Two unequal rooms joined by one door

The hard box 0 < x < 11, 0 < y < 4 has a thin hard wall at x = 6, open for 1 < y < 2. Bound the lowest levels of the continuum −∇².

Bounds, including those on the lowest level's shift, are rounded outwards (lower ones down, upper ones up). Gaps, percentages and the shift come from the printed numbers.

Without the wall, the first levels are 137π²/1936 = 0.6984 and 185π²/1936 = 0.9431. With the door shut, the first is 13π²/144 = 0.89100595. At energy E, the mode sin qy with q = mπ/4 has κ = √(q² − E), and with unit value at the wall and zero at both ends, its slope drops there by D = κ(coth 6κ + coth 5κ).

Weinstein's method lowers the levels by relaxing ψ = 0 on the wall to the single condition ∫gψ dy = 0. Take g = 2 on (0, 0.75), 9 on (0.75, 1), 12 on (2, 2.25) and 3 on (2.25, 4), so that G = ∫g sin qy dy = [2 + 7 cos(3q/4) − 9 cos(q) + 12 cos(2q) − 9 cos(9q/4) − 3 cos(4q)]/q. At E = 0.878:

m | κ | D | G | G²/D ≤
1 | 0.511028i | −7.532 | 7.910 | −8.306
2 | 1.2607 | 2.521 | −1.277 | 0.647
3 | 2.162 | 4.324 | 2.121 | 1.041
4 | 2.9986 | 5.997 | 2.765 | 1.275
5 | 3.8136 | 7.627 | 3.051 | 1.221
6 | 4.6183 | 9.237 | −3.400 | 1.252
7 | 5.417 | 10.83 | −2.561 | 0.606
8 | 6.213 | 12.43 | 0.318 | 0.009
9 | 7.006 | 14.01 | 1.606 | 0.185
10 | 7.798 | 15.60 | −1.270 | 0.104

The later terms add at most 1.529, for a total of at most −0.437. A negative total means that the constraint removes the one level below E, so λ₁ ≥ 0.878. From above, let ψ solve −∇²ψ = Eψ in each room. Across the door it is piecewise linear, with 0 at the ends and 1 at 1.5. Its transform is F = [−2 sin(q) + 4 sin(3q/2) − 2 sin(2q)]/q². At E = 0.885:

m | κ | D | F | F²D ≤
1 | 0.517832i | −15.80 | 0.456 | −3.285
2 | 1.258 | 2.516 | 0.3357 | 0.284
3 | 2.160 | 4.320 | −0.1702 | 0.126
4 | 2.9974 | 5.995 | −0.4053 | 0.985
5 | 3.8126 | 7.625 | −0.137 | 0.144
6 | 4.6175 | 9.235 | 0.2174 | 0.437
7 | 5.417 | 10.83 | 0.2352 | 0.600
9 | 7.006 | 14.01 | −0.1423 | 0.284
10 | 7.797 | 15.59 | −0.0783 | 0.096
11 | 8.588 | 17.18 | 0.028 | 0.014

The modes that the table skips have F = 0. The later terms add at most 0.125, for a total of at most −0.19. This has the sign of ∫|∇ψ|² − Eψ², so λ₁ ≤ 0.885. With several functions of each kind the sums become matrices, whose negative eigenvalues count the levels. The first row below starts afresh, with a constant g on each piece of wall and a single hat function in each door, and later rows subdivide these, most finely near the wall's tips.

functions g, ψ | λ₁ | λ₂ | λ₃ | λ₄ | λ₁'s gap/shift | time
2, 1 | 0.867 to 0.885 | 0.983 to 1.002 | 1.618 to 1.688 | 2.062 to 2.153 | 194% | 0.2 s
7, 3 | 0.8802 to 0.8831 | 0.9962 to 0.9998 | 1.669 to 1.681 | 2.125 to 2.143 | 31% | 0.2 s
13, 7 | 0.88137 to 0.88206 | 0.9975 to 0.9985 | 1.673 to 1.677 | 2.132 to 2.137 | 7.5% | 0.3 s
27, 17 | 0.881692 to 0.881748 | 0.9979 to 0.9981 | 1.675 to 1.676 | 2.134 to 2.135 | 0.60% | 0.4 s

The shift of λ₁ from the shut room is 0.009257 to 0.009314, and the table divides by the first. That is 4.8% of what removing the wall would give, with 25% of it open.